Young-diagram inequalities for an SU(3) strip with four sites and one hexagon per cell

For each n ∈ ℤ, the sites aₙ, bₙ, cₙ and dₙ have three states (colours), P swaps two sites, and

H = Σₙ [P(aₙ, bₙ) + P(aₙ, cₙ) + P(dₙ, aₙ₊₁) + P(bₙ, bₙ₊₁) + P(cₙ, dₙ)].

Bound the ground-state energy per cell, e, in exact rationals.

Bounds and percentage ranges are rounded outwards (lower ends down, upper ends up), but values after ≈ are rounded to the nearest. The gap and percentages come from the printed bounds.

Averaged over n, let x = ⟨P(aₙ, bₙ)⟩, y = ⟨P(aₙ, cₙ) + P(dₙ, aₙ₊₁)⟩/2, z = ⟨P(bₙ, bₙ₊₁)⟩ and u = ⟨P(cₙ, dₙ)⟩, so that e = x + 2y + z + u. A block here is two groups of sites, with one coupling inside each and one between them. The sum P(A) of all swaps in a group equals Σ(column − row) over the boxes of its Young diagram, which has at most three rows and is written by row lengths. The swaps across are P(A; B) = P(A ∪ B) − P(A) − P(B), and α⊗β → γ gives the diagrams of A, B and A ∪ B. A block's lowest level, averaged over its images under the lattice's symmetries, is a linear inequality on the means, and a linear program combines these.

Single bonds give x ≥ −1, y ≥ −1, z ≥ −1 and u ≥ −1, so e ≥ −1 − 2 − 1 − 1 = −5. Such blocks of three gain nothing in x, y, z and u alone.

Blocks of four sites:
- P(d₁, b₂, c₂; a₂) is least for [21]⊗[1] → [211], at −2 − 0 = −2, so x + 2y ≥ −2 (the last optimum had −3).
- P(b₁, a₂, b₃; b₂) is least for [21]⊗[1] → [211], at −2 − 0 = −2, so x + 2z ≥ −2 (was −3).
Then e = (1/2)(x + 2y) + (1/2)(x + 2z) + y + u ≥ −1 − 1 − 1 − 1 = −4. An optimal point is x = 0, y = −1, z = −1, u = −1. Such blocks of five or six gain nothing in x, y, z and u alone.

Bring in the uncoupled p = ⟨P(aₙ, dₙ) + P(cₙ, aₙ₊₁)⟩/2, which must cancel in the end:
- P(c₁, d₁, b₂, c₂; a₂) is least for [22]⊗[1] → [221], at −2 − 0 = −2, tied with [31]⊗[1] → [311], so x + 2y + p ≥ −2.
- 2P(c₁, a₂; d₁) − P(c₁, a₂) is least for [11]⊗[1] → [111], at 2(−3 + 1) − (−1) = −3, tied with [2]⊗[1] → [21], so 2y + 2u − p ≥ −3.
Then e = (1/2)(x + 2y + p) + (1/2)(x + 2z) + (1/2)(2y + 2u − p) ≥ −1 − 1 − 3/2 = −7/2 = −3.5. An optimal point is x = −1, y = −1/2, z = −1/2, u = −1, p = 0.

All two-group blocks of up to six among nine consecutive sites (ordered a₁, b₁, c₁, d₁, a₂, …), with 21 unknowns, give e ≥ −3.4716 from 15 inequalities, a separate certificate that is not printed. The uncoupled p was picked with hindsight, by trying subsets of the means in this program's certificate.

From above, take products of antisymmetrized blocks. A swap is −1 inside one, and between blocks its mean is the chance of equal colours. Periods of 1, 2 and 3 cells were searched.
- Single sites, repeated every two cells: give colour 1 to a₁, d₁, b₂, c₂ and colour 2 to b₁, c₁, a₂, d₂. Then x = 0, y = 0, z = 0 and u = 0, so e ≤ 0.
- Pairs, repeated every three cells: antisymmetrize b₁b₂ in colours {1, 2}, c₁d₁ in colours {1, 2}, c₂d₂ in colours {1, 2}, a₃b₃ in colours {1, 3} and c₃d₃ in colours {1, 2}; give colour 3 to a₁, a₂. Then x = (2×0 − 1)/3 = −1/3, y = (4×0 + 2×1/4)/6 = 1/12, z = (−1 + 2×1/4)/3 = −1/6 and u = −1, so e ≤ −4/3 ≈ −1.3333.
- Up to three sites, repeated every three cells: antisymmetrize b₁b₂b₃ in a singlet, c₁d₁a₂ in a singlet, c₂d₂a₃ in a singlet and c₃d₃a₄ in a singlet. Then x = 1/3, y = (−3×1 + 3×1/3)/6 = −1/3, z = (−2×1 + 1/3)/3 = −5/9 and u = −1, so e ≤ −17/9 ≈ −1.8889.

Numerically, weighted clusters of 9 sites certify e ≥ −3.201 (0.5 s for the best cluster tried), and a matrix-product state of bond dimension 32 certifies e ≤ −2.754 (3 s). The gap between the rational bounds −3.4716 (from all two-group blocks) and −17/9 is 1.58, about 36% of the best upper bound's depth below the infinite-temperature energy of 5/3. By the numerical bounds, the rational lower bound's own error is 17 to 46% of that gap.

The matrix-product state has x = −0.596, y = −0.478, z = −0.370, u = −0.831 and p = 0.076 (uncertified).